Consistent marginals for the spin-1 Heisenberg ladder with unequal legs, and with four-spin exchange

Each cell n ∈ ℤ has spins aₙ and bₙ of length 1 (ħ = 1), and

H = Σₙ [aₙ·aₙ₊₁ + 2 bₙ·bₙ₊₁ + 0.75 aₙ·bₙ + (aₙ·aₙ₊₁)(bₙ·bₙ₊₁)].

Bound the ground-state energy per cell, e, by requiring a cluster's density matrix to look translation invariant.

Gaps and percentages come from the printed, rounded numbers, unless stated otherwise.

On the consecutive sites b₁, a₂, b₂, a₃, b₃ (written b₁…b₃), sharing each term equally among its copies gives

K = a₂·a₃ + b₁·b₂ + b₂·b₃ + (3/8) (a₂·b₂ + a₃·b₃) + (a₂·a₃)(b₂·b₃),

whose translates add up to H. The lowest sectors of K begin at −4.7402 for total spin 1 (15 multiplets), −3.967 for 2 (15) and −3.678 for 3 (10). So e ≥ −4.741 (bounds are verified and rounded outwards). Averaged over translations, the true state has the same reduced density matrix (marginal) on b₁a₂b₂ and b₂a₃b₃, and minimizing ⟨K⟩ under that condition raises the bound to −3.860. To see what matters, each row below requires one more operator to have the same mean on all its copies in the cluster. Each was picked for its gain and simplicity, from up to 13 tried at that step.

operator | copies' means in the previous optimal density matrix | e ≥ | part of the full gain so far | lost if only this row is dropped (from unrounded values)
bₙ·bₙ₊₁ | −1.77, 0.77 | −4.095 | 73% | 33%
(bₙ·bₙ₊₁)² | 2.34, 2.80 | −3.980 | 86% | 16%
aₙ·bₙ | −0.15, −1.21 | −3.898 | 96% | 2%
{bₙ·aₙ₊₁, aₙ₊₁·bₙ₊₁} (anticommutator) | −1.70, −2.16 | −3.889 | 97% | 2%
{aₙ₊₁·bₙ, bₙ·bₙ₊₁} (anticommutator) | −1.30, −1.06 | −3.884 | 97% | 2%
bₙ·aₙ₊₁ | 0.17, 0.48 | −3.871 | 99% | 1%

The multipliers of these conditions add terms that cancel between translates. Rounded, they give the certificate

K′ = a₂·a₃ − 0.1 b₁·b₂ + 2.1 b₂·b₃ + 0.5 a₂·b₂ + 0.25 a₃·b₃ + (a₂·a₃)(b₂·b₃) − 0.5 (b₁·b₂)² + 0.5 (b₂·b₃)² + 0.1 {b₁·a₂, a₂·b₂} − 0.1 {b₂·a₃, a₃·b₃} − 0.1 {a₂·b₁, b₁·b₂} + 0.1 {a₃·b₂, b₂·b₃} − 0.1 b₁·a₂ + 0.1 b₂·a₃.

The lowest sectors of K′ begin at −3.921 for total spin 1, −3.915 for 2 and −3.9293 for 3. So e ≥ −3.930. The last row's −3.871 uses the multipliers before rounding, and the full −3.860 uses all the conditions, in separate certificates.

Matrix-product states of bond dimension χ give e ≤ −3.223 (χ = 2), −3.313 (χ = 4), −3.351 (χ = 8), −3.357 (χ = 16) and −3.359 (χ = 32). The best product state found has −2.750, so the correlation energy is about 0.609. The table's three lower bounds impose no condition, equal means for the terms of H, and equal marginals. The gap from the third to −3.359 is given relative to the correlation energy.

best cluster tried of each length | states | no condition | terms of H | marginals | gap | time
a₁…b₂ | 81 | −5.060 | −5.060 | −5.060 | 279% | 0.1 s
b₁…b₃ | 243 | −4.741 | −4.032 | −3.860 | 82% | 0.07 s
a₁…b₃ | 729 | −3.96701 | −3.755 | −3.675 | 52% | 0.3 s
b₁…b₄ | 2187 | −4.217 | −3.693 | −3.617 | 42% | 0.7 s
a₁…b₄ | 6561 | −3.967 | −3.625 | −3.597 | 39% | 12 s

Hence −3.597 ≤ e ≤ −3.359. The lower bound comes from the marginals on a₁…b₄, by a separate certificate that is not printed. On a₁…b₄, operators outside H close 11% of the gap left at −3.625.

uncertified mean | optimum on 5 spins | on 8 | trial state
aₙ·aₙ₊₁ | 0.034 | 0.907 | 0.529
bₙ·bₙ₊₁ | −1.249 | −1.464 | −1.319
aₙ·bₙ | −0.598 | −0.246 | −0.567
(aₙ·aₙ₊₁)(bₙ·bₙ₊₁) | −0.948 | −1.391 | −0.825
(bₙ·bₙ₊₁)² | 2.595 | 2.609 | 2.353
{bₙ·aₙ₊₁, aₙ₊₁·bₙ₊₁} | −1.864 | −1.979 | −1.881
{aₙ₊₁·bₙ, bₙ·bₙ₊₁} | −1.050 | −0.525 | −1.016
bₙ·aₙ₊₁ | 0.381 | 0.224 | 0.406

With coefficient g on O = (aₙ·aₙ₊₁)(bₙ·bₙ₊₁), equal marginals within b₁…b₄ and freshly optimized trial states with χ ≤ 16 give:

g | e ≥ | e ≤ | product state | gap | ⟨O⟩ at the optimum | in the trial state
0.25 | −4.462 | −4.288 | −3.500 | 22% | 1.962 | 1.744
0.5 | −3.984 | −3.863 | −3.250 | 20% | 1.853 | 1.640
1 | −3.617 | −3.357 | −2.750 | 43% | −1.184 | −0.834
1.5 | −4.314 | −3.978 | −2.660 | 25% | −1.454 | −1.349
2 | −5.047 | −4.660 | −3.088 | 25% | −1.476 | −1.374